Freezing one spin at a time: a lower bound for a ring of 10 sites in the Hubbard model

The 10 sites have one orbital each, and the 10 bonds are 1–2–…–10 and 1–10. The Hamiltonian is H = −t Σ hᵢⱼ + U Σ nᵢ↑nᵢ↓, where hᵢⱼ = Σσ (c†ᵢσ cⱼσ + h.c.) hops along a bond. Here t = 1 and U = 1, so energies are in units of t.

We bound E₀, the lowest energy of this finite lattice model with four electrons, from below using only 10×10 matrices.

Bounds are rounded outwards (lower ones down, upper ones up, after a tiny safety margin that can shift even round values), unless marked “about”. Percentages come from the printed numbers.

The one-electron levels are ±2, ±1.618 (twice) and ±0.618 (twice), so four free electrons leave an open shell, with two in the two orbitals at −1.618. Minimizing the one-body part and the interaction separately gives about −7.236. From above, the best determinant found, with Sᶻ = 1, gives −6.9360 and a Lanczos vector of spin 1 over 2025 determinants gives E₀ ≤ −6.9843, a correlation energy of 0.0483.

Every multiplet has a state with two electrons of each spin. Write H = H↑ + H↓, where H↑ has the up spins' one-body terms and half of the interaction. The down electrons don't move in H↑ (a Falicov–Kimball model), so its minimum is found by freezing them on two sites, raising those by 0.5, and filling the lowest two levels. H↓ has the same minimum. There are 45 patterns, in 5 symmetry classes, and all were bounded in interval arithmetic in 0.01 s. A bond is cut if just one of its ends holds a frozen electron.

frozen on | equivalent patterns | bonds cut | moving electrons there | energy ≥
{1, 2} | 10 | 2 | 0.09 | −3.5432
{1, 6} | 5 | 4 | 0.14 | −3.5355
{1, 5} | 10 | 4 | 0.17 | −3.5183
{1, 3} | 10 | 4 | 0.17 | −3.4981
{1, 4} | 10 | 4 | 0.26 | −3.4693

With {1, 2} frozen, the filled levels are −1.941 and −1.602, and the next is −1.441. No pattern cuts fewer than its two bonds. Before rounding, the filled levels add up to the table's first energy, so E₀ ≥ 2×(−3.5432) = −7.0864. That closes 59% of the distance from −7.236 to the upper bound and leaves 211% of the correlation energy. A term Σ wᵢ(nᵢ↑ − nᵢ↓) can be moved from one half to the other, but all sites are equivalent and the bound is concave in w, so that gains nothing. For other U and electron numbers N the same steps give:

U | N | a lowest pattern at w = 0 | bonds cut | E₀ ≥ | E₀ ≤ (determinant)
−4 | 4 | {1, 6} | 4 | −11.305 | −10.072
0.5 | 4 | {1, 6} | 4 | −7.146 | −7.086
2 | 4 | {1, 2} | 2 | −7.021 | −6.636
4 | 4 | {1, 2} | 2 | −6.959 | −6.139
8 | 4 | {1, 2} | 2 | −6.908 | −5.854
16 | 4 | {1, 2} | 2 | −6.873 | −5.854
1 | 2 | {1} | 2 | −3.931 | −3.899
1 | 6 | {1, 2, 5} | 4 | −9.712 | −9.572
1 | 8 | {1, 3, 6, 8} | 8 | −10.548 | −10.208
1 | 10 | {1, 3, 5, 7, 9} | 10 | −10.747 | −10.444